Using the spin of an open shell in a 2-RDM bound: 7 electrons in 7 orbitals of formaldehyde beside the allyl radical, 2.20 Å apart

Formaldehyde beside the allyl radical, stacked in parallel 2.20 Å apart (atoms 1 to 4 are the first one's). Bond lengths in Å: C1–H3, C1–H4 1.10; C5–C6, C6–C7 1.37. We keep 7 electrons in 7 atom-centred combinations of ROHF/6-31G orbitals of the doublet, and freeze the other 32. They are 1 = sp(C1→H4), 2 = s(H4), 3 = sp(C1→H3), 4 = s(H3), 5 = p(C5), 6 = p(C6), 7 = p(C7).

H = Σ h_pq E_pq + ½ Σ (pq|rs)(E_pq E_rs − δ_qr E_ps), where E_pq = a_p†a_q + b_p†b_q, and a and b annihilate up and down electrons. Our bounds are for this finite model, defined by these rounded integrals, with h_pq = h_qp, (pq|rs) = (qp|rs) = (rs|pq) and all others zero. Repulsion integrals under 3 were replaced by their mean field. All energies are in millihartree.
h11 = −2700, h22 = −2114, h33 = −2705, h44 = −2118, h55 = −1916, h66 = −1851, h77 = −1547, h12 = −429, h13 = −176, h14 = −28, h15 = −48, h16 = −19, h17 = 6, h23 = −31, h24 = −49, h25 = −35, h26 = −2, h27 = −4, h34 = −425, h35 = −41, h36 = −29, h37 = −1, h45 = −20, h46 = −17, h47 = 2, h56 = −169, h57 = 58, h67 = −108
(11|11) = 820, (11|22) = 494, (11|33) = 649, (11|44) = 366, (11|55) = 262, (11|66) = 222, (11|77) = 193, (22|22) = 805, (22|33) = 366, (22|44) = 251, (22|55) = 240, (22|66) = 182, (22|77) = 163, (33|33) = 820, (33|44) = 494, (33|55) = 256, (33|66) = 234, (33|77) = 192, (44|44) = 802, (44|55) = 222, (44|66) = 209, (44|77) = 158, (55|55) = 552, (55|66) = 323, (55|77) = 205, (66|66) = 643, (66|77) = 317, (77|77) = 570
(12|12) = 14, (13|13) = 62, (14|14) = 7, (15|15) = 6, (23|23) = 7, (34|34) = 14, (35|35) = 5, (56|56) = 6, (67|67) = 4
(11|12) = 7, (11|13) = 20, (11|14) = 24, (11|15) = −4, (11|16) = 7, (11|23) = 4, (11|34) = −20, (11|56) = 8, (11|57) = −17, (11|67) = −5, (22|12) = 26, (22|13) = 16, (22|14) = 15, (22|16) = 4, (22|23) = −29, (22|34) = −7, (22|56) = 3, (22|57) = −9, (22|67) = −3, (33|12) = −20, (33|13) = 20, (33|14) = 4, (33|15) = −3, (33|16) = 5, (33|23) = 24, (33|34) = 7, (33|37) = 6, (33|56) = 9, (33|57) = −17, (33|67) = −6, (44|12) = −7, (44|13) = 17, (44|14) = −28, (44|23) = 15, (44|34) = 26, (44|37) = 3, (44|45) = −3, (44|56) = 5, (44|57) = −9, (44|67) = −5, (55|12) = 4, (55|13) = 9, (55|15) = 8, (55|17) = −5, (55|35) = 6, (55|36) = 3, (55|37) = −5, (55|56) = −10, (55|57) = 13, (55|67) = −5, (66|13) = −5, (66|15) = 6, (66|17) = −4, (66|23) = 5, (66|35) = 7, (66|37) = −5, (66|56) = −17, (66|57) = 7, (77|13) = −8, (77|14) = 4, (77|15) = 3, (77|17) = −4, (77|23) = 3, (77|47) = −3, (77|56) = −6, (77|57) = 15
(12|13) = 5, (12|23) = −4, (13|14) = −6, (13|23) = −6, (13|34) = 5, (14|34) = −4, (15|17) = −3, (15|35) = 3, (35|37) = −3

How cheaply can we narrow the window on the energy E of the lowest doublet, and how much comes from its spin alone? The variational 2-RDM (two-electron reduced density matrix) lower bound, or bootstrap, is a semidefinite program. Its unknowns are the one- and two-body moments (expectation values), and it minimizes ⟨H⟩ under conditions that the true state meets. The moments that it finds, the minimizer, need not be those of any state. They can be taken real, and averaged over spin rotations. For an open shell, averaging over rotations makes the program smaller but the bound weaker. We start with the sum rules ⟨N⟩ = 7, ⟨E_pq N⟩ = 7⟨E_pq⟩ and ⟨S²⟩ = ¾, and with ⟨O†O⟩ ≥ 0 for every O that removes two electrons (the P condition), adds two (Q) or moves one (G). Our plan from the start is to take the state with Sz = S in place of the average over rotations. In the first step we compare that with some cheap conditions, and then we set a target for the gap. At each later step we try further conditions, going on to larger ones, up to a limit, if none gains much. We shortlist them by their results, and from that list keep the cheapest that meets the target, or else the cheapest that gains at least nine tenths as much as the best.

For orbital 1, say, α1 = a1†a1, β1 = b1†b1, α1′ = 1 − α1, n1 = E11, q1 = n1 − 1, S1 is its spin, and s1 projects on single occupation. A configuration lists the number of electrons in each orbital. The upper bound comes from a trial state, here the lowest doublet eigenvector, at −10710.865. Its main configurations, with their weights rounded down, are 1111111 20.1%, 2011111 9.3%, 1120111 9.3%, 1111201 5.2%, 1102111 5.1%, 0211111 5.1%. Numbers are computed in floating point unless they are called proved. Proved bounds are rounded outwards. Unproved energies and gains can be off by 1 in their last digit, as we round them so that they add up. Working uses the printed numbers, an expectation value given without working uses the unrounded moments, and a 0 may be a small number rounded.

Step 1. P, Q and G give −10715.310, which leaves a gap of 4.445. We show a few of the moments, rounded, in units of 10⁻⁴. We mostly pick ones that differ a lot from the trial state's, or that a test below depends on.
moment | meaning | trial state | minimizer
S1·S5 | spin correlation of sp(C1→H4) and p(C5) | 22 | 83
S3·S4 | spin correlation of sp(C1→H3) and s(H3) | −4342 | −4370
S3·S5 | spin correlation of sp(C1→H3) and p(C5) | 20 | 62
S4·S7 | spin correlation of s(H3) and p(C7) | −12 | 28
S5·S7 | spin correlation of p(C5) and p(C7) | 1294 | 1269
S6·S7 | spin correlation of p(C6) and p(C7) | −1968 | −2231
E76 | an electron from p(C6) to p(C7) | 4896 | 5044
Against the trial state, the minimizer changes the terms of H that move no electrons by −5.57. Among the others, it saves most on moving an electron from p(C6) to p(C7) (−3.96).

In this step we search separately for inequalities that involve the total spin, and reserve up to two numbered tests for them, even if other kinds of test promise more. To find the other numbered tests, we scan thousands of simple inequalities at the minimizer, and pick a few that it breaks, favouring short ones with a large estimated gain.

(1) Let T = S5 + S6 + S7, the spin of p(C5), p(C6) and p(C7), and R = S − T. They must couple to spin ½, so T·S = ½(S² + T² − R²) is 0 if T² = 0, and otherwise has these ranges: T² = ¾, −¼ to ¾; T² = 2, −½ to 1; T² = 15/4, −¾ to 5/4. So T² − T·S ≥ 0.
⟨T·R⟩ = ⟨S1·S5 + S2·S5 + S3·S5 + S4·S5 + S1·S6 + S2·S6 + S3·S6 + S4·S6 + S1·S7 + S2·S7 + S3·S7 + S4·S7⟩ = 83 + (−61) + 62 + (−29) + (−32) + 17 + (−18) + 15 + 50 + 28 + 43 + 28 = 186
With T·S = T² + T·R, ⟨T² − T·S⟩ = ⟨−T·R⟩ = −186, which is impossible. The trial state gives 17.4.

(2) An odd number of electrons in p(C7) leaves a net spin. With Y = q7 and T = 2 S3 + 2 S4 − S7, Y + 2Tz is odd, so its square is at least 1, and averaging over rotations gives 3Y² + 4T² ≥ 3.
⟨Y²⟩ = ⟨1 − s7⟩ = 10000 − 8408 = 1592
⟨T²⟩ = ⟨3 s3 + 3 s4 + ¾ s7 + 8 S3·S4 − 4 S3·S7 − 4 S4·S7⟩ = 3(5838) + 3(5850) + ¾(8408) + 8(−4370) − 4(43) − 4(28) = 6126
⟨3Y² + 4T² − 3⟩ = 3(1592) + 4(6126) − 30000 = −720, which is impossible. The trial state gives 399.

Erdahl's T1 condition is ⟨O†O + OO†⟩ ≥ 0 for any sum O of products of three annihilators. The three-body terms cancel.
(3) This tests the amplitude for moving an electron from s(H4) to p(C7) with the T1 operators u = a5a6a7 and v = a2a5a6, writing (u,v) for ⟨u†v + vu†⟩.
(u,u) = ⟨α5α6α7 + α5′α6′α7′⟩ = ⟨¼ + ¼ q5q6 + ¼ q5q7 + ¼ q6q7 + ⅓ S5·S6 + ⅓ S5·S7 + ⅓ S6·S7⟩ = 2500 + ¼(−2292) + ¼(−488) + ¼(−1092) + ⅓(−3828) + ⅓(1269) + ⅓(−2231) ≈ −65, which is already impossible
(v,v) = ⟨α2α5α6 + α2′α5′α6′⟩ = ⟨¼ + ¼ q2q5 + ¼ q2q6 + ¼ q5q6 + ⅓ S2·S5 + ⅓ S2·S6 + ⅓ S5·S6⟩ = 2500 + ¼(−182) + ¼(86) + ¼(−2292) + ⅓(−61) + ⅓(17) + ⅓(−3828) ≈ 612
(u,v) = ⟨−a7†a2 + a7†a2α5 + a7†a2α6⟩ = ⟨−⅙ E72 + ⅙ E72q5 + ⅙ E72q6 − ⅙ E52E75 − ⅙ E62E76⟩ = −⅙(−3) + ⅙(−16) + ⅙(33) − ⅙(−109) − ⅙(−152) ≈ 47
For O = 10u − v, (O,O) = 100(−65) + 612 − 20(47) = −6828, which is impossible. The trial state gives 408.

T2 is like T1, but for products of a creator followed by two annihilators. Braces limit O to some orbitals. Three sets in braces give the orbitals for each of O's three factors. Doublet or quartet limits O to that spin. We can ask that a few orbitals have a positive reduced density matrix, with only the electron numbers and spins that the other orbitals can complete. Its higher moments are new unknowns, shared with any other condition on those orbitals.
A condition's cost is its number of Lagrange multipliers: one for an equation or inequality, and r(r + 1)/2 for each spin block with r rows, which makes 3724 for P, Q and G. Its least eigenvalue is that of its matrix at the current minimizer, in the moments' units, with a row for each distinct product of operators. Its gain is the rise in the bound when we add it and solve again. A density matrix has a row for each allowed state. Higher moments are chosen to make the least eigenvalue as large as possible, even where kept conditions share them.
Instead of averaging over rotations, we can take the member |ψ⟩ of the multiplet with Sz = S. Its up and down moments are then separate unknowns, the sum rules say that N↑ − 4, N↓ − 3 and S₊ = Σ a_p†b_p annihilate it, and each block has one change in Sz instead of one spin.
To search for good orbitals for a type of condition, we estimate the gains of many choices, solve with up to three of the most promising, and list the best. Other candidates may just take the orbitals of a numbered test. In all we solve with 14 conditions, and list 9.
condition | cost | least eigenvalue | gain
(3) alone | 1 | – | 0.693
(1) alone | 1 | – | 0.643
(1) for every choice of orbitals | 35 | – | 0.643
density matrix of {3,4,7} | 105 | −4.3 | 0.176
quartet T2 on {2,5,6,7} | 300 | −125 | 1.300
density matrix of {2,5,6,7} | 943 | −2.6 | 2.680
doublet T2 on {3,4,5,6,7}†{5,6,7}{5,6,7} | 1035 | −153 | 1.730
density matrices of {2,5,6,7} and {3,5,6,7} | 1886 | −2.7 | 2.787
P, Q and G for Sz = S | 10675 | – | 3.204
Taking Sz = S gains most in this table, but we put a low cap on the others' cost. Adding all of T1 instead would gain 3.833 at a cost of 6958. As planned, we take Sz = S from now on, and the gap falls to 1.241. We set a target of 0.1.

Step 2.
moment | meaning | trial state | minimizer
α1 − β1 | spin density of sp(C1→H4) | 46 | 75
α2 − β2 | spin density of s(H4) | −30 | −58
S1·S4 | spin correlation of sp(C1→H4) and s(H3) | −61 | −88
S1·S5 | spin correlation of sp(C1→H4) and p(C5) | 22 | 65
E31² | a pair from sp(C1→H4) to sp(C1→H3) | −56 | −106

The negative eigenvalues of the whole T1 matrix, over spin orbitals, add up to −780 in those units, with most weight on products of the orbitals 125 (7%), 345 (7%), 346 (6%) and 126 (5%). Those of T2 add up to −3526, led by 5†12 (2%), 5†34 (2%), 3†12 (2%) and 2†34 (2%).

(4) This tests the amplitude for moving an electron from sp(C1→H4) to p(C6) with the T1 operators u = a1a3a4, v = a1a2a4 and w = a2a4a6.
(u,u) = ⟨α1α3α4 + α1′α3′α4′⟩ = ⟨1 − α1 − α3 − α4 + α1α3 + α1α4 + α3α4⟩ = 2
(v,v) = ⟨α1α2α4 + α1′α2′α4′⟩ = ⟨1 − α1 − α2 − α4 + α1α2 + α1α4 + α2α4⟩ = 7
(w,w) = ⟨α2α4α6 + α2′α4′α6′⟩ = ⟨1 − α2 − α4 − α6 + α2α4 + α2α6 + α4α6⟩ = 2619
(u,v) = ⟨−a3†a2 + a3†a2α1 + a3†a2α4⟩ = 5
(u,w) = ⟨−a2†a6†a3a1⟩ = −30
(v,w) = ⟨−a6†a1 + a6†a1α2 + a6†a1α4⟩ = 110
For O = 19u − 17v + w, (O,O) = 361(2) + 289(7) + 2619 − 646(5) + 38(−30) − 34(110) = −2746, which is impossible. The trial state gives 474. Mixing in 2746/3220 ≈ 85% of the trial state would repair it, so alone it can close at most that much of the gap.

T2′ extends T2 by letting each of its two squares add its own single annihilators, on any of the same orbitals, to O. Spin-resolved P, Q and G count only the part of O|ψ⟩ whose spin equals its Sz = M ≥ 0. With O′ = [S₊, O] and O″ = [S₊, O′], its squared norm is ⟨O†O⟩ − ⟨O′†O′⟩/(2M + 2) + ⟨O″†O″⟩/(2(2M + 2)(2M + 3)). The quadrupole sum rules say that all two-body operators of spin 2 have zero expectation in a doublet.
We solve with 14 conditions, and list 10.
condition | cost | least eigenvalue | gain
(4) alone | 1 | – | 0.017
T2′ on {1,2} | 216 | 3.6 | 0.000
quadrupole sum rules | 231 | – | 0.046
density matrix of {1,3,4} | 232 | – | 0.205
T1 on {1,2,3,4} | 620 | −9.6 | 0.403
density matrices of {1,2,3}, {1,3,4} and {2,3,4} | 696 | – | 0.352
T1 on {1,3}{2,4}{1,2,3,4,5} | 1128 | −11 | 0.399
spin-resolved Q | 1456 | −13 | 0.013
spin-resolved P | 1456 | −9.1 | 0.009
spin-resolved G | 6076 | −88 | 0.091
We keep T1 on {1,2,3,4}, and the gap falls to 0.838.

Step 3.
moment | meaning | trial state | minimizer
α1 − β1 | spin density of sp(C1→H4) | 46 | 79
α2 − β2 | spin density of s(H4) | −30 | −61
S1·S5 | spin correlation of sp(C1→H4) and p(C5) | 22 | 57
S2·S5 | spin correlation of s(H4) and p(C5) | −28 | −63
E63 | an electron from sp(C1→H3) to p(C6) | 116 | 176

The negative eigenvalues of T1 add up to −658, led by 125 (6%), 345 (5%), 346 (5%) and 126 (5%). Those of T2 add up to −3153, led by 6†56 (2%), 5†12 (2%), 5†56 (2%) and 6†12 (2%).

We solve with 13 conditions, and list 10.
condition | cost | least eigenvalue | gain
T2′ on {1,2} | 216 | 4.1 | 0.000
quadrupole sum rules | 231 | – | 0.055
density matrix of {5,6,7} | 232 | – | 0.013
T2 on {5,6,7}†{5}{1,6} | 384 | −0.81 | 0.001
density matrices of {1,2,3}, {1,2,5}, {1,2,6} and {5,6,7} | 928 | – | 0.038
T1 on {1,3}{2,4}{1,2,3,4,5} | 1128 | −5.2 | 0.068
spin-resolved P | 1456 | −7.6 | 0.014
spin-resolved Q | 1456 | −11 | 0.015
T1 on {1,3}{2,4,5}{1,2,3,4} | 1496 | −6.6 | 0.222
spin-resolved G | 6076 | −83 | 0.091
We keep T1 on {1,3}{2,4,5}{1,2,3,4}, and the gap falls to 0.616.

Step 4.
moment | meaning | trial state | minimizer
α1 − β1 | spin density of sp(C1→H4) | 46 | 75
α2 − β2 | spin density of s(H4) | −30 | −56
S1·S5 | spin correlation of sp(C1→H4) and p(C5) | 22 | 53
S2·S5 | spin correlation of s(H4) and p(C5) | −28 | −58
E31 | an electron from sp(C1→H4) to sp(C1→H3) | 438 | 436
Against the trial state, the minimizer changes the terms of H that move no electrons by −0.62. Among the others, it saves most on moving an electron from sp(C1→H4) to sp(C1→H3) (−0.24), then an electron from sp(C1→H4) to p(C5) (−0.16), then an electron from sp(C1→H3) to p(C6) (−0.14).

The negative eigenvalues of T1 add up to −560, led by 346 (7%), 125 (7%), 345 (6%) and 126 (5%). Those of T2 add up to −2671, led by 5†34 (2%), 6†56 (2%), 5†56 (2%) and 6†12 (2%).

We solve with 24 conditions, and list 12. From a long list like this one we also drop some at random, but never the best of all.
condition | cost | least eigenvalue | gain
T2′ on {1,2} | 216 | 4.1 | 0.000
quadrupole sum rules | 231 | – | 0.042
density matrix of {5,6,7} | 232 | – | 0.008
density matrices of {1,2,3}, {1,2,5} and {5,6,7} | 696 | – | 0.017
spin-resolved P | 1456 | −4.2 | 0.009
spin-resolved Q | 1456 | −16 | 0.015
T1 on {1,2,3,4,5} | 2660 | −10 | 0.106
spin-resolved G | 6076 | −74 | 0.062
T2 on {3,4,5,6,7}†{6,7}{1,5,7} | 7130 | −5.5 | 0.022
T1 on {1,2,4,5,6,7} | 8610 | −14 | 0.106
T2 on {1,2,4,5,6,7}†{5,6}{1,3,5,6,7} | 20988 | −10 | 0.085
all of T1 | 23016 | −25 | 0.339
We keep all of T1, and the gap falls to 0.277.

Step 5.
moment | meaning | trial state | minimizer
α1 − β1 | spin density of sp(C1→H4) | 46 | 56
α2 − β2 | spin density of s(H4) | −30 | −40
S1·S5 | spin correlation of sp(C1→H4) and p(C5) | 22 | 32
S2·S5 | spin correlation of s(H4) and p(C5) | −28 | −39
E31 | an electron from sp(C1→H4) to sp(C1→H3) | 438 | 437

The whole T1 matrix has hardly any negative part. The negative eigenvalues of T2 add up to −206, led by 6†56 (5%), 5†56 (4%), 6†55 (3%) and 5†67 (3%).

We solve with 10 conditions, and list 9.
condition | cost | least eigenvalue | gain
quadrupole sum rules | 231 | – | 0.008
density matrix of {1,2,3} | 232 | – | 0.001
density matrices of {1,2,3}, {1,2,4}, {1,2,5} and {1,2,6} | 928 | – | 0.001
spin-resolved P | 1456 | −0.01 | 0.000
spin-resolved Q | 1456 | −0.50 | 0.002
T1 on {1,2,3,4,5} | 2660 | 0.03 | 0.000
spin-resolved G | 6076 | −21 | 0.015
T2′ on {1,2,3,4,5} | 36960 | −3.8 | 0.113
T2 on {1,2,3,4,5}†{1,2,3,4}{1,2,4,5,6} | 55820 | −2.2 | 0.098
The last addition has cut the gain of T1 on {1,2,3,4,5} from 0.106 to 0.000. We keep T2′ on {1,2,3,4,5}, and the gap falls to 0.164.

Step 6. The unit is now 10⁻⁵.
moment | meaning | trial state | minimizer
α1 − β1 | spin density of sp(C1→H4) | 456 | 585
α2 − β2 | spin density of s(H4) | −302 | −424
S2·S5 | spin correlation of s(H4) and p(C5) | −277 | −350
S3·S5 | spin correlation of sp(C1→H3) and p(C5) | 203 | 272
E76 | an electron from p(C6) to p(C7) | 48963 | 48982

The negative eigenvalues of T2 add up to −904, led by 6†56 (6%), 5†56 (4%), 6†55 (4%) and 5†67 (4%).

condition | cost | least eigenvalue | gain
quadrupole sum rules | 231 | – | 0.005
density matrices of {1,2,3}, {1,2,4}, {1,2,5} and {1,2,6} | 928 | – | 0.000
spin-resolved P | 1456 | −1.1 | 0.000
spin-resolved Q | 1456 | −2.6 | 0.000
spin-resolved G | 6076 | −96 | 0.008
T2 on {1,2,3,4,5}†{1,2,3,4}{1,2,4,5,6} | 55820 | −5.7 | 0.010
We keep T2 on {1,2,3,4,5}†{1,2,3,4}{1,2,4,5,6}, and the gap falls to 0.154.

We stop here, at our limit of six steps.

The bound falls short of the target. All three spin-resolved conditions and the quadrupole sum rules, in place of our additions, would leave 1.109. Leaving out each addition in turn would lose 0.000, 0.000, 0.082, 0.025 and 0.010. For comparison, P, Q and G for Sz = S would leave 0.277 with all of T1 at a cost of 23016, or 0.013 with all of T2′ at a cost of 276276.

For the conditions that we kept, the Lagrange multipliers write H as a constant plus terms with nonnegative expectation values (a sum-of-squares certificate, too long to print). Rounding them and the trial state, checking in exact arithmetic and rounding the result outwards proves −10711.020 ≤ E ≤ −10710.865.
Evaluating the certificate in the trial state shows where the remaining gap is, rounded so as to add up: 0.003 in P, 0.004 in Q, 0.066 in G, 0.031 in all of T1, 0.028 in T2′ on {1,2,3,4,5} and 0.022 in T2 on {1,2,3,4,5}†{1,2,3,4}{1,2,4,5,6}. The other conditions have under 0.001 each.